The Neumann gap of a polyomino of 18 squares

· · · A · ·
B · · C D ·
E F G H I J
K L M N O P
· · Q R · ·

With ∂ψ/∂n = 0 on the boundary of these 18 unit squares, the continuum −∇² has λ₁ = 0. Bound λ₂. Where is its eigenfunction steepest?

Bounds are rounded outwards (lower ones down, upper ones up). Widths come from the printed bounds.

Let m be the mean of ψ on a square. Over adjacent pairs, Σ(m − m′)² ≤ ∫|∇ψ|², and the variance within the squares is at most ∫|∇ψ|²/π². Adding the variances between and within them gives 1/λ₂ ≤ 1/a + 1/π², where a is the gap of the squares' graph Laplacian.

Dropping DI, EK, FL, GM, IO, JP and QR leaves a tree. Join every pair of squares by its path. By Cauchy–Schwarz, 18/a is at most the largest total length of the paths through one link.

link | smaller side | sizes | each side's summed distances to it | total length
HN | KLMNOPQR | 8, 10 | 12, 18 | 8×10 + 10×12 + 8×18 = 344
GH | BEFG | 4, 14 | 6, 28 | 4×14 + 14×6 + 4×28 = 252
MN | KLMQ | 4, 14 | 4, 32 | 4×14 + 14×4 + 4×32 = 240
FG | BEF | 3, 15 | 3, 42 | 3×15 + 15×3 + 3×42 = 216
CH | ACD | 3, 15 | 2, 33 | 3×15 + 15×2 + 3×33 = 174
EF | BE | 2, 16 | 1, 57 | 2×16 + 16×1 + 2×57 = 162
LM | KL | 2, 16 | 1, 47 | 2×16 + 16×1 + 2×47 = 142
NO | OP | 2, 16 | 1, 37 | 2×16 + 16×1 + 2×37 = 122
HI | IJ | 2, 16 | 1, 35 | 2×16 + 16×1 + 2×35 = 118
BE | B | 1, 17 | 0, 73 | 17 + 73 = 90
KL | K | 1, 17 | 0, 63 | 17 + 63 = 80
OP | P | 1, 17 | 0, 53 | 17 + 53 = 70
IJ | J | 1, 17 | 0, 51 | 17 + 51 = 68
AC | A | 1, 17 | 0, 49 | 17 + 49 = 66
CD | D | 1, 17 | 0, 49 | 17 + 49 = 66
MQ | Q | 1, 17 | 0, 49 | 17 + 49 = 66
NR | R | 1, 17 | 0, 39 | 17 + 39 = 56

So a ≥ 9/172 and λ₂ ≥ 0.0520. The full Laplacian has the diagonal (1, 1, 3, 2, 3, 3, 3, 4, 4, 2, 2, 3, 4, 4, 3, 2, 2, 2). With 0.2 taken off it, the pivots are 0.800, 0.800, 1.55, 1.15, 1.55, 2.15, 2.34, 2.37, 1.91, 1.28, 0.911, 0.131, −14.4, 3.94, 1.87, 0.069, 0.579, 0.769. Only M's is negative, so a > 0.2 and λ₂ ≥ 0.196. From above, try a bilinear ψ with these corner values:

  ·   ·   · −14 −14   ·   ·
 22  23   · −12 −12 −12   ·
 21  19   8  −4 −10 −13 −14
 19  16   8  −1  −8 −12 −14
 18  15   6   0  −5 −12 −13
  ·   ·   2   1  −1   ·   ·

Summed from A to R, ∫|∇ψ|² = (24 + 48 + 240 + 24 + 76 + 564 + 684 + 292 + 88 + 16 + 60 + 448 + 348 + 244 + 204 + 16 + 112 + 120)/6 = 1804/3, ∫ψ² = (6096 + 16278 + 3360 + 4980 + 12694 + 6132 + 612 + 1336 + 4204 + 6328 + 10434 + 4780 + 552 + 562 + 3180 + 5860 + 232 + 114)/36 = 43867/18 and ∫ψ = −3/2. Without its mean, ψ gives λ₂ ≤ 0.247. On triangles of diameter h, Crouzeix–Raviart elements with Liu's correction, and conforming linear ones, give these lower and upper bounds:

h | edges | lower | upper | width/upper | time
1 | 120 | 0.210 | 0.248 | 15% | 7 ms
1/2 | 456 | 0.220 | 0.236 | 6.8% | 10 ms
1/4 | 1776 | 0.2252 | 0.2308 | 2.4% | 30 ms
1/8 | 7008 | 0.2268 | 0.2291 | 1.0% | 0.3 s (also bounding λ₃ to λ₆)

As the last mesh also gives λ₃ ≥ 0.561, the level is simple. An accurate trial state spends these percentages of its kinetic energy in each square, uncertified:

 ·  ·  ·  1  ·  ·
 2  ·  ·  5  1  ·
 4 14 18 11  3 <1
 2 11 10  8  5  1
 ·  ·  2  2  ·  ·

F, G and H take 43% of it, on 17% of the area.